A bulk donor with Weyl spin–orbit coupling

In effective atomic units, H = ½p² + σ·p − 1/r, with Pauli matrices σ. Enclose E, the lowest level with total angular momentum J = 5/2, in the 3D continuum.

Bounds are rounded outwards (lower ones down, upper ones up), and each ε up to which W ≥ 0 is proved is rounded down. Gaps and percentages come from the printed numbers.

Without the attraction, H₀ has the lowest band ½p² − √(p_x² + p_y² + p_z²). Its minimum is at |p| = 1, where the energy is E₀ = −1²/2 = −0.5.

Absorbing the coupling into a matrix gauge field costs at most (1 + 1 + 1)/2, so the diamagnetic inequality gives E ≥ −0.5 − 1.5 = −2. Giving 0.125p² to the attraction puts its lowest level in this sector, n = 3, at −(1/18)/0.25. Then the band of H₀ − 0.125p² starts at −1²/1.5 = −2/3. Together, E ≥ −0.8889. From above, the trial function r² e^(−λr) with nℓ = 3d has ⟨H⟩ = 0.5λ² − (1/3)λ, and λ = 0.33 gives E ≤ −0.0555.

To prove E ≥ ε, show that H − ε has no negative eigenvalue. For a share t of the kinetic energy, write H − ε = [t(p² + λ²)/2 − 1/r] + W. The bracket is diagonal in the Sturmians, which are Coulomb functions with the common exponent λ and ⟨1/r⟩ = 1, here times i^ℓ. Its entries are tλn − 1, with n = radial nodes + ℓ + 1, so only the first few are negative. If W ≥ 0, then W ≥ WP(PWP)⁻¹PW for any projector P (Aronszajn), and with P on a few Sturmians that leaves a finite matrix. For one function φ, with w = ⟨s, Wφ⟩ on each Sturmian s, the determinant changes sign, so that one negative eigenvalue is lifted, if ⟨φ, Wφ⟩ + Σw²/(tλn − 1) < 0. Sturmians left out of a table have w = 0.

Take t = 0.223, λ = 1.3 and ε = −0.832. Then the band of H₀ − 0.1115p² starts at −1²/1.554 = −500/777. That is at least ε + tλ²/2 = −0.643565, so W ≥ 0. For the single Sturmian φ with nℓ = 3d,
  Wφ = [3.0303/r − 0.013 + σ·p]φ.
The table has each operator's element between s and φ at λ = 1. By scaling, w is their sum with the weights −0.013/1.3 = −0.01 and 1, plus 3.0303 for s = φ.
s (nℓ) | overlap | σ·p | w | tλn − 1 | w²/(tλn − 1)
3d | 3 | 0 | 3.000 | −0.1303 | −69.07
4d | −√6/2 | 0 | 0.01225 | 0.1596 | 9.4e-4
4f | 0 | −√42/2 | −3.240 | 0.1596 | 65.77
The last column and ⟨φ, Wφ⟩ = 3.000 add up to −0.30 < 0. That lifts the bracket's only negative entry, so E ≥ −0.832.

A mixture φ = Σ c·s does better, at t = 0.2, λ = 1.3 and ε = −0.806. Then the band of H₀ − 0.1p² starts at −1²/1.6 = −0.625. That covers ε + tλ²/2 = −0.637. With ⟨X⟩ for ⟨s, Xφ⟩ at λ = 1.3,
  w = ⟨s, Wφ⟩ = 1.04·n·c − 0.039⟨1⟩ + ⟨σ·p⟩.
s (nℓ) | c | ⟨1⟩ | ⟨σ·p⟩ | w | tλn − 1 | w²/(tλn − 1)
3d | 20 | 47.096 | −51.846 | 8.717 | −0.22 | −345.4
4d | −1 | −20.480 | 3.7417 | 0.3804 | 0.04 | 3.618
4f | 16 | 50.3186 | −65.5145 | −0.9169 | 0.04 | 21.02
5d | −1 | −2.4071 | 11.314 | 6.208 | 0.3 | 128.5
5f | −1 | −21.252 | 3.7417 | −0.6295 | 0.3 | 1.3
6d | 0 | 1.884 | −1.225 | −1.298 | 0.56 | 3.009
6f | 0 | 1.632 | 4.243 | 4.179 | 0.56 | 31.19
Here Σ cw = 153.7 and the last column sums to −156.8. Their total is negative, so E ≥ −0.806.

Now P takes all Sturmians with n ≤ N. The upper bound is Rayleigh–Ritz's in the same shells, with its own λ, and both are checked in interval arithmetic.
N | functions | λ | t | lower | upper | gap/binding | seconds, given λ
3 | 1 | 1.3 | 0.223 | −0.832 | −0.05 | 2.7 | 0.008
4 | 3 | 1.3 | 0.21 | −0.811 | −0.753 | 0.20 | 0.008
5 | 5 | 1.3 | 0.201 | −0.7977 | −0.773 | 0.086 | 0.009
7 | 9 | 1.3 | 0.197 | −0.7895 | −0.7865 | 0.010 | 0.009
9 | 13 | 1.3 | 0.196 | −0.78847 | −0.78813 | 0.0012 | 0.009
12 | 19 | 1.3 | 0.196 | −0.7883512 | −0.7883424 | 3.1e-5 | 0.01
16 | 27 | 1.3 | 0.196 | −0.788347799 | −0.788347733 | 2.3e-7 | 0.01
The binding energy obeys 0.288347733 ≤ E₀ − E ≤ 0.288347799, and relative gaps use its lower end. The earlier lower bounds fall short of the best upper one by 420% (diamagnetic inequality), 35% (shared kinetic energy), 15% (one-function projection) and 6.1% (mixture).

Perturbation theory from −1/18 adds −3.5 (ℓ = 3) at second order. Its total, −3.56, is below the best lower bound by 961% of the binding energy.

At N = 12 and λ = 1.3, a small t leaves more Sturmians with tλn < 1, and a large t makes W ≥ 0 fail sooner:
t | 1/(tλ) | W ≥ 0 is proved up to ε = | lower
0.02 | 38.5 | −0.5272 | none found
0.05 | 15.4 | −0.5686 | none found
0.1 | 7.69 | −0.6401 | −0.788388
0.196 | 3.92 | −0.7876 | −0.7883512
0.39 | 1.97 | −1.1493 | −1.150

The best Ritz function's moments (uncertified), with the first trial's in brackets, are ⟨1/r⟩ ≈ 0.352 (0.110), ⟨r⟩ ≈ 3.14 (10.6) and ⟨σ·p⟩ ≈ −1.22 (0). The weights of ℓ = 2 and 3 are 0.5187 and 0.4813.

Other levels, bounded the same way:
sector | level | lower | upper | level − E ≥ | ≤
J = 1/2 | 1 | −1.41368 | −1.41367 | −0.62534 | −0.62532
J = 3/2 | 1 | −0.93163 | −0.93162 | −0.14329 | −0.14327

Varying a factor on the coupling:
factor | E₀ | binding at least | at most
0.3 | −0.045 | 0.12283 | 0.12284
0.7 | −0.245 | 0.21959 | 0.21960
1 | −0.5 | 0.28834 | 0.28835
1.4 | −0.98 | 0.37586 | 0.37587